The Hartree–Fock weight in aminoborane, from energy moments

Aminoborane, H₂BNH₂, has the twofold axis z pointing from B to N, and its two ends twisted by τ from the planar (yz) form. It has B–H = 1.21 Å, B–N = 1.39 Å, N–H′ = 1.01 Å, ∠HBN = 119°, ∠H′NB = 123° and τ = 0°. Ĥ is the Coulomb Hamiltonian of 10 electrons (6 more are frozen) in 9 orbitals: 4a₁² 1b₂² 5a₁² 2b₂² 1b₁² of Hartree–Fock (RHF) in cc-pVDZ, and the lowest 4 of the 6 virtual combinations closest to the STO-3G space. Its rounded integrals define a finite-basis problem, not the continuum one. Energies are in mEh, with totals counted from E(RHF) = −81.499 Eh. The Fock levels are 4a₁ −712 (43% on N), 1b₂ −680 (54% on N), 5a₁ −547 (39% on B), 2b₂ −456 (54% on H), 1b₁ −435 (84% on N), 2b₁ 295 (84% on B), 6a₁ 549 (54% on H′), 3b₂ 575 (43% on H′) and 7a₁ 644 (53% on B). Percentages are uncertified weights of orbitals on sets of like atoms and, below, of vectors in excitations i → a of the RHF determinant (only the largest are listed).

ψ is the lowest of 1408 ¹A₁ states (in C₂v), with energy E₀. Bound w = |⟨Φ|ψ⟩|², for the RHF determinant Φ, from its Lanczos coefficients a_k (diagonal) and b_k, which encode its energy moments, and a sharp floor under the second level. Bounds are rounded outwards. Widths are taken from the printed bounds; other table entries, intermediate steps and diagnostics use unrounded values.

As exceptions, (V/D)², the share of the variance and the share of the slack come from the printed numbers.

The second ¹A₁ level (89% 1b₁ → 2b₁), rounded down, is β = 389. A verified Cholesky factorization of Ĥ − β plus a rank-one term proves that only ψ lies below it (this step needs the whole matrix, and is not timed below). So w is Φ's whole weight below 389. These are the heaviest excitations in ψ, each with the norm V and mean energy D of its part of ĤΦ, and the first-order weight (V/D)² (all uncertified):
excitation | coupling V | energy D | (V/D)² | weight in ψ
1b₁² → 2b₁² | 79 | 1114 | 0.0050 | 0.0055
2b₂² → 7a₁² | 71 | 1498 | 0.0022 | 0.0021
1b₂² → 3b₂² | 86 | 1848 | 0.0022 | 0.0019
5a₁ 2b₂ → 3b₂ 7a₁ | 61 | 1618 | 0.0014 | 0.0018
4a₁ 1b₂ → 6a₁ 3b₂ | 73 | 1858 | 0.0015 | 0.0017

Their V² make up 47% of the variance, b₁² = 243.65². With a₁ = 0, Cantelli's inequality gives w ≥ 389²/(389² + 243.65²) ≈ 0.718. Next, a₂ = 1648.58, so the Ritz values are 824.29 ∓ √(824.29² + 243.65²) = −35.26 and 1683.84. As E₀ is below the first, averaging (Ĥ − 1683.84)² in Φ gives w ≤ (243.65² + 1683.84²)/1719.10² ≈ 0.980 (Gauss). For the other side, the pivots of the Lanczos matrix minus β start from d₁ = −389, with d₂ = 1648.58 − 389 + 243.65²/389 = 1412.2. Closing the chain with a* = β + b₂²/d₂ = 389 + 441.58²/1412.2 = 527.1 makes β an eigenvalue, with the levels −43.9, 389 and 1830.6 (Gauss–Radau) and the lowest eigenvector (1, −0.1803, 0.1395). No spectrum with these moments has less weight below β (Chebyshev–Markov–Stieltjes), so w ≥ 1/(1 + 0.1803² + 0.1395²) ≈ 0.950.

Repeating this for 9 steps (21 ms to find a_k and b_k), the lowest levels also enclose E₀ (Lehmann, Ritz). The last column uses the uncertified w = 0.97384:
k | a_k | b_k | d_k | a* | E₀ ≥ | E₀ ≤ | w ≥ | w ≤ | width/(1 − w)
1 | 0 | 244 | −389 | 236 | −152.7 | 0 | 0.718 | 1 | 11
2 | 1649 | 442 | 1412 | 527 | −44.0 | −35.2 | 0.950 | 0.980 | 1.1
3 | 2359 | 1112 | 1832 | 1064 | −38.7 | −37.0 | 0.9696 | 0.9768 | 0.28
4 | 2463 | 1250 | 1399 | 1505 | −38.01 | −37.48 | 0.9727 | 0.9755 | 0.11
5 | 3269 | 1833 | 1763 | 2294 | −37.85 | −37.64 | 0.9735 | 0.9749 | 0.054
6 | 3604 | 1881 | 1310 | 3090 | −37.817 | −37.730 | 0.97373 | 0.97437 | 0.024
7 | 4866 | 2225 | 1776 | 3177 | −37.806 | −37.771 | 0.97380 | 0.97410 | 0.011
8 | 4377 | 1705 | 1200 | 2811 | −37.803 | −37.791 | 0.97383 | 0.97394 | 0.0042
9 | 4107 | 1822 | 1295 | 2953 | −37.8011 | −37.7976 | 0.973839 | 0.973876 | 0.0014

At k = 3, 59% of the slack is in the lower bound, whose spectrum puts 0.010 at 389. The true second level has 0.0028, and the heaviest excited levels have 0.0028 at 389 (89% 1b₁ → 2b₁), 0.0017 at 1105 (54% 1b₁² → 2b₁²) and 0.0019 at 1417 (21% 2b₂² → 7a₁²), uncertified. Lowering β to 176 or 48 would leave w ≥ 0.954 or 0.869. Knowing E₀ = −37.80 would give Eckart's w ≥ 389/426.80 ≈ 0.911, and Gordon's w ≤ 1/(1 + (37.80/243.65)²) ≈ 0.977, and then [0.9708, 0.9750] at k = 2, [0.97331, 0.97427] at k = 3 and [0.97373, 0.97402] at k = 4.

Varying B–N, with new orbitals each time:
B–N | b₁ | a₂ | b₂ | β | w ≥ (Cantelli) | w at k = 2 | w later | heaviest excitation
1.20 Å | 264 | 1658 | 462 | 483 | 0.769 | [0.951, 0.977] | [0.9700, 0.9720] at k = 4 | 0.64% 1b₁² → 2b₁²
1.39 Å | 244 | 1649 | 442 | 389 | 0.718 | [0.950, 0.980] | [0.9727, 0.9755] at k = 4 | 0.55% 1b₁² → 2b₁²
1.60 Å | 237 | 1677 | 524 | 295 | 0.606 | [0.925, 0.982] | [0.9698, 0.9742] at k = 5 | 0.40% 1b₁² → 2b₁²
1.90 Å | 256 | 1531 | 582 | 181 | 0.332 | [0.811, 0.975] | [0.9494, 0.9535] at k = 8 | 1.2% 5a₁ 1b₁ → 2b₁ 6a₁
2.20 Å | 271 | 1408 | 580 | 99 | 0.117 | [0.621, 0.967] | [0.9234, 0.9280] at k = 11 | 1.9% 5a₁² → 6a₁²